Temple's inequality for a quadratic-plus-quartic potential in four dimensions

(a) A particle in four dimensions has H = −∇² + V with V = 4r⁴ − r²/4 (ħ²/2m = 1). E₀ is its lowest energy. Enclose E₀ from the mean and variance of H in simple states, with a proved bound on the next level.
(b) As in (a), with V = 4r⁴ − r².
(c) As in (a), with V = 4r⁴ − 2r².

Bounds are rounded outwards (lower ones down, upper ones up), and energy variances are rounded up. Gaps and percentages come from the rounded numbers as printed.

(a) The ground state has no node, so work among radial states. Here ∇²ψ = ψ″ + 3ψ′/r, with weight r³.

Let E₁ be the next level in this sector. The harmonic potential V₀ = 9r² has levels eₙ = 3(4n + 4). Since
  V − V₀ + 43/8 = 4r⁴ − 37r²/4 + 43/8 = 4(r² − 37/32)² + 7/256 ≥ 0
min–max gives E₁ ≥ 24 − 43/8 = 149/8.

If E₁ ≥ ρ, then (H − E₀)(H − ρ) ≥ 0, so a state of mean energy η < ρ and variance σ² gives Temple's bounds η − σ²/(ρ − η) ≤ E₀ ≤ η. Take ρ = 149/8.

For ψ = φ = e^(−3r²/2), (H − 12)ψ = (4r⁴ − 37r²/4)φ. Averaging over the normalized φ², ⟨rⁿ⁺²⟩/⟨rⁿ⟩ = (n + 4)/6, so ⟨r²⟩ = 2/3, ⟨r⁴⟩ = 2/3, ⟨r⁶⟩ = 8/9 and ⟨r⁸⟩ = 40/27. Then
  (ψ, (H − 12)ψ) = ⟨4r⁴ − 37r²/4⟩ = 8/3 − 37/6 = −7/2
  ‖(H − 12)ψ‖² = ⟨16r⁸ − 74r⁶ + 1369r⁴/16⟩ = 640/27 − 592/9 + 1369/24 = 3233/216
so η = 12 − 7/2 = 17/2 and σ² = 3233/216 − (7/2)² = 587/216. Thus E₀ ≥ 17/2 − (587/216)/(149/8 − 17/2) = 36005/4374 > 8.231.

For ψ = (1 + r²)φ with φ = e^(−2r²), (H − 8)ψ = (4r⁶ − 49r⁴/4 + 31r²/4)φ. Averaging over the normalized φ², ⟨rⁿ⁺²⟩/⟨rⁿ⟩ = (n + 4)/8, so ⟨r²⟩ = 1/2, ⟨r⁴⟩ = 3/8, ⟨r⁶⟩ = 3/8, ⟨r⁸⟩ = 15/32, ⟨r¹⁰⟩ = 45/64 and ⟨r¹²⟩ = 315/256. Then
  ‖ψ‖² = ⟨r⁴ + 2r² + 1⟩ = 3/8 + 1 + 1 = 19/8
  (ψ, (H − 8)ψ) = ⟨4r⁸ − 33r⁶/4 − 9r⁴/2 + 31r²/4⟩ = 15/8 − 99/32 − 27/16 + 31/8 = 31/32
  ‖(H − 8)ψ‖² = ⟨16r¹² − 98r¹⁰ + 3393r⁸/16 − 1519r⁶/8 + 961r⁴/16⟩ = 315/16 − 2205/32 + 50895/512 − 4557/64 + 2883/128 = 771/512
so η = 8 + (31/32)/(19/8) = 639/76 and σ² = (771/512)/(19/8) − (31/76)² < 0.468. Thus E₀ ≥ 639/76 − 0.468/(149/8 − 639/76) > 8.362.

So 8.362 ≤ E₀ ≤ 8.408, a gap of 0.55% of the zero-point energy (8.39). Numerically (uncertified) E₀ ≈ 8.3844. On the same scale the lower bounds 8.231 and 8.362 miss it by 1.8% and 0.27%, and the upper bounds 8.500 and 8.408 by 1.4% and 0.28%. By Eckart's inequality the last state has a squared overlap of at least (ρ − η)/(ρ − E₀) ≥ (1553/152)/(149/8 − 8.362) ≥ 0.9955 with the true one.

(b) The harmonic potential V₀ = 9r² has levels eₙ = 3(4n + 4). Since
  V − V₀ + 25/4 = 4r⁴ − 10r² + 25/4 = 4(r² − 5/4)² ≥ 0
min–max gives E₁ ≥ 24 − 25/4 = 71/4.

Take ρ = 71/4.

For ψ = φ = e^(−3r²/2), (H − 12)ψ = (4r⁴ − 10r²)φ. Averaging over the normalized φ², ⟨rⁿ⁺²⟩/⟨rⁿ⟩ = (n + 4)/6, so ⟨r²⟩ = 2/3, ⟨r⁴⟩ = 2/3, ⟨r⁶⟩ = 8/9 and ⟨r⁸⟩ = 40/27. Then
  (ψ, (H − 12)ψ) = ⟨4r⁴ − 10r²⟩ = 8/3 − 20/3 = −4
  ‖(H − 12)ψ‖² = ⟨16r⁸ − 80r⁶ + 100r⁴⟩ = 640/27 − 640/9 + 200/3 = 520/27
so η = 12 − 4 = 8 and σ² = 520/27 − 4² = 88/27. Thus E₀ ≥ 8 − (88/27)/(71/4 − 8) = 8072/1053 > 7.665.

For ψ = (1 + 3r²/2)φ with φ = e^(−2r²), (H − 8)ψ = (6r⁶ − 43r⁴/2 + 19r² − 4)φ. Averaging over the normalized φ², ⟨rⁿ⁺²⟩/⟨rⁿ⟩ = (n + 4)/8, so ⟨r²⟩ = 1/2, ⟨r⁴⟩ = 3/8, ⟨r⁶⟩ = 3/8, ⟨r⁸⟩ = 15/32, ⟨r¹⁰⟩ = 45/64 and ⟨r¹²⟩ = 315/256. Then
  ‖ψ‖² = ⟨9r⁴/4 + 3r² + 1⟩ = 27/32 + 3/2 + 1 = 107/32
  (ψ, (H − 8)ψ) = ⟨9r⁸ − 105r⁶/4 + 7r⁴ + 13r² − 4⟩ = 135/32 − 315/32 + 21/8 + 13/2 − 4 = −1/2
  ‖(H − 8)ψ‖² = ⟨36r¹² − 258r¹⁰ + 2761r⁸/4 − 865r⁶ + 533r⁴ − 152r² + 16⟩ = 2835/64 − 5805/32 + 41415/128 − 2595/8 + 1599/8 − 76 + 16 = 249/128
so η = 8 + (−1/2)/(107/32) = 840/107 and σ² = (249/128)/(107/32) − (16/107)² < 0.56. Thus E₀ ≥ 840/107 − 0.56/(71/4 − 840/107) > 7.793.

So 7.793 ≤ E₀ ≤ 7.851, a gap of 0.73% of the zero-point energy (7.90). Numerically (uncertified) E₀ ≈ 7.8370. On the same scale the lower bounds 7.665 and 7.793 miss it by 2.2% and 0.56%, and the upper bounds 8.000 and 7.851 by 2.1% and 0.18%. By Eckart's inequality the last state has a squared overlap of at least (ρ − η)/(ρ − E₀) ≥ (4237/428)/(71/4 − 7.793) ≥ 0.9942 with the true one.

(c) The harmonic potential V₀ = 9r² has levels eₙ = 3(4n + 4). Since
  V − V₀ + 38/5 = 4r⁴ − 11r² + 38/5 = 4(r² − 11/8)² + 3/80 ≥ 0
min–max gives E₁ ≥ 24 − 38/5 = 82/5.

Take ρ = 82/5.

For ψ = φ = e^(−3r²/2), (H − 12)ψ = (4r⁴ − 11r²)φ. Averaging over the normalized φ², ⟨rⁿ⁺²⟩/⟨rⁿ⟩ = (n + 4)/6, so ⟨r²⟩ = 2/3, ⟨r⁴⟩ = 2/3, ⟨r⁶⟩ = 8/9 and ⟨r⁸⟩ = 40/27. Then
  (ψ, (H − 12)ψ) = ⟨4r⁴ − 11r²⟩ = 8/3 − 22/3 = −14/3
  ‖(H − 12)ψ‖² = ⟨16r⁸ − 88r⁶ + 121r⁴⟩ = 640/27 − 704/9 + 242/3 = 706/27
so η = 12 − 14/3 = 22/3 and σ² = 706/27 − (14/3)² = 118/27. Thus E₀ ≥ 22/3 − (118/27)/(82/5 − 22/3) = 4193/612 > 6.85.

So 6.85 ≤ E₀ ≤ 7.34, a gap of 6.7% of the zero-point energy (7.33). Numerically (uncertified) E₀ ≈ 7.077. On the same scale the lower bound misses it by 3.1%, and the upper by 3.6%. By Eckart's inequality this state has a squared overlap of at least (ρ − η)/(ρ − E₀) ≥ (136/15)/(82/5 − 6.85) ≥ 0.949 with the true one.